Ground-state phase diagram of the Ising model on the stretched triangular lattice

The infinite stretched triangular lattice consists of the integer points (x, y) with x + y even, with metric R² = x² + 5y². Each site has a spin σ = ±1, and H = Σ J σᵢσⱼ, counting each pair once, with couplings labelled by symmetry class.

class | R² | example | pairs per site
1 | 4 | (0,0) to (2,0) | 1
2 | 6 | (0,0) to (1,1) | 2
3 | 14 | (0,0) to (3,1) | 2
5 | 20 | (0,0) to (0,2) | 1

Bound the ground-state energy per site, E₀, for all real J₁, J₂, J₃ and J₅.

With spatial averages C = ⟨σᵢσⱼ⟩, the energy per site is E = J₁C₁ + 2J₂C₂ + 2J₃C₃ + J₅C₅. An inequality that holds in every state of a small cluster can be averaged over all the cluster's symmetry images. That makes it a linear constraint on these moments in any configuration, periodic or not. Below, a, b, c, … are the values on a cluster's sites, in order, and brackets give the classes of their pairs.

On the triangle a (−2,0), b (0,0), c (1,1) [ab in class 1; bc in 2; ac in 3], ⟨(a−b+c)²⟩ = 3 − 2C₁ − 2C₂ + 2C₃ ≥ 1, as the sum is odd, so L₁ = 1 − C₁ − C₂ + C₃ ≥ 0.
On the sites of L₁, (b+c−a)² ≥ 1 gives L₂ = 1 − C₁ + C₂ − C₃ ≥ 0.
On the triangle a (0,0), b (1,1), c (0,2) [ab, bc in 2; ac in 5], (a−b+c)² ≥ 1 gives L₃ = 1 − 2C₂ + C₅ ≥ 0.
On (0,0), (3,1), (0,2) [ab, bc in 3; ac in 5], (a−b+c)² ≥ 1 gives L₄ = 1 − 2C₃ + C₅ ≥ 0.
On the sites of L₄, (a+b+c)² ≥ 1 gives L₅ = 1 + 2C₃ + C₅ ≥ 0.
On the sites of L₃, (a+b+c)² ≥ 1 gives L₆ = 1 + 2C₂ + C₅ ≥ 0.
On (0,0), (2,0), (1,1) [ab in 1; ac, bc in 2], (a+b−c)² ≥ 1 gives L₇ = 1 + C₁ − 2C₂ ≥ 0.
On the sites of L₁, (a+b−c)² ≥ 1 gives L₈ = 1 + C₁ − C₂ − C₃ ≥ 0.
On the sites of L₁, (a+b+c)² ≥ 1 gives L₉ = 1 + C₁ + C₂ + C₃ ≥ 0.
On the sites of L₇, (a+b+c)² ≥ 1 gives L₁₀ = 1 + C₁ + 2C₂ ≥ 0.

These, with the obvious 1 − C₅ ≥ 0, enclose a polytope with 9 vertices. As E is linear, its least value at a vertex bounds E₀ from below.

vertex | k with Lₖ = 0 | C₁ | C₂ | C₃ | C₅ | E
I | 1, 2, 3, 4, 7, 8 | 1 | 1 | 1 | 1 | J₁ + 2J₂ + 2J₃ + J₅
II | 1, 2, 5, 6, 9, 10 | 1 | −1 | −1 | 1 | J₁ − 2J₂ − 2J₃ + J₅
III | 3, 4, 5, 6, 7, 8, 9, 10 | −1 | 0 | 0 | −1 | −J₁ − J₅
IV | 2, 4, 8, 10 | −1/3 | −1/3 | 1 | 1 | (6J₃ + 3J₅ − J₁ − 2J₂)/3
V | 1, 2, 3, 4, 5, 6 | 1 | 0 | 0 | −1 | J₁ − J₅
VI | 1, 3, 5, 7 | 0 | 1/2 | −1/2 | 0 | J₂ − J₃
VII | 2, 4, 6, 10 | 0 | −1/2 | 1/2 | 0 | J₃ − J₂
VIII | 7, 8, 9, 10 | −1 | 0 | 0 | 1 | J₅ − J₁
IX | 1, 5, 7, 9 | −1/3 | 1/3 | −1 | 1 | (2J₂ + 3J₅ − J₁ − 6J₃)/3

Periodic structures realize these:
I: σ = +1 everywhere.
II: σ = −1 only where x ≡ 0 mod 2 (2-site cell).
III: σ = −1 only where x − y ≡ 0 mod 4 (2-site cell).
IV: σ = +1 only where x ≡ 0 mod 3 (3-site cell).
V: σ = −1 only where y ≡ 0, 1 mod 4 (4-site cell).
VI: σ = −1 only where x − y ≡ 0, 2 mod 8 (4-site cell).
VII: σ = −1 only where 3x − y ≡ 0, 2 mod 8 (4-site cell).
VIII: σ = −1 only where x ≡ 0, 1 mod 4 (4-site cell).
IX: σ = −1 only where x ≡ 0, 1, 2 mod 6 (6-site cell).

As all 9 are realized, the bound is always exact. A realized vertex is a ground state wherever no adjacent vertex (in brackets) is lower, for example:
VII: J₁ + J₅ ≥ J₂ + 3J₃ (II), J₂ ≥ J₁ + J₃ + J₅ (III), J₂ + 3J₃ + 3J₅ ≥ J₁ (IV), J₁ + J₂ ≥ J₃ + J₅ (V).
VIII: J₁ + J₂ + J₃ ≥ 0 (I), J₁ ≥ J₂ + J₃ (II), J₅ ≤ 0 (III), J₁ + 3J₃ ≥ J₂ (IV), J₁ + J₂ ≥ 3J₃ (IX).
IX: J₁ + J₂ + 3J₃ ≥ 0 (I), J₁ ≥ 2J₂ (II), 3J₃ ≥ J₁ + J₂ + 3J₅ (III), J₁ + J₂ + 3J₃ ≥ 3J₅ (VI), 3J₃ ≥ J₁ + J₂ (VIII).

The last table starts from the box in which each moment has its own range, and admits the Lₖ by cluster size. It counts the region's vertices and those that a structure realizes. The searches whose results were kept took 0.3 s.

inequalities | vertices | realized | relative volume
none | 16 | 2 | 8.00
up to 3 sites | 9 | 9 | 1.00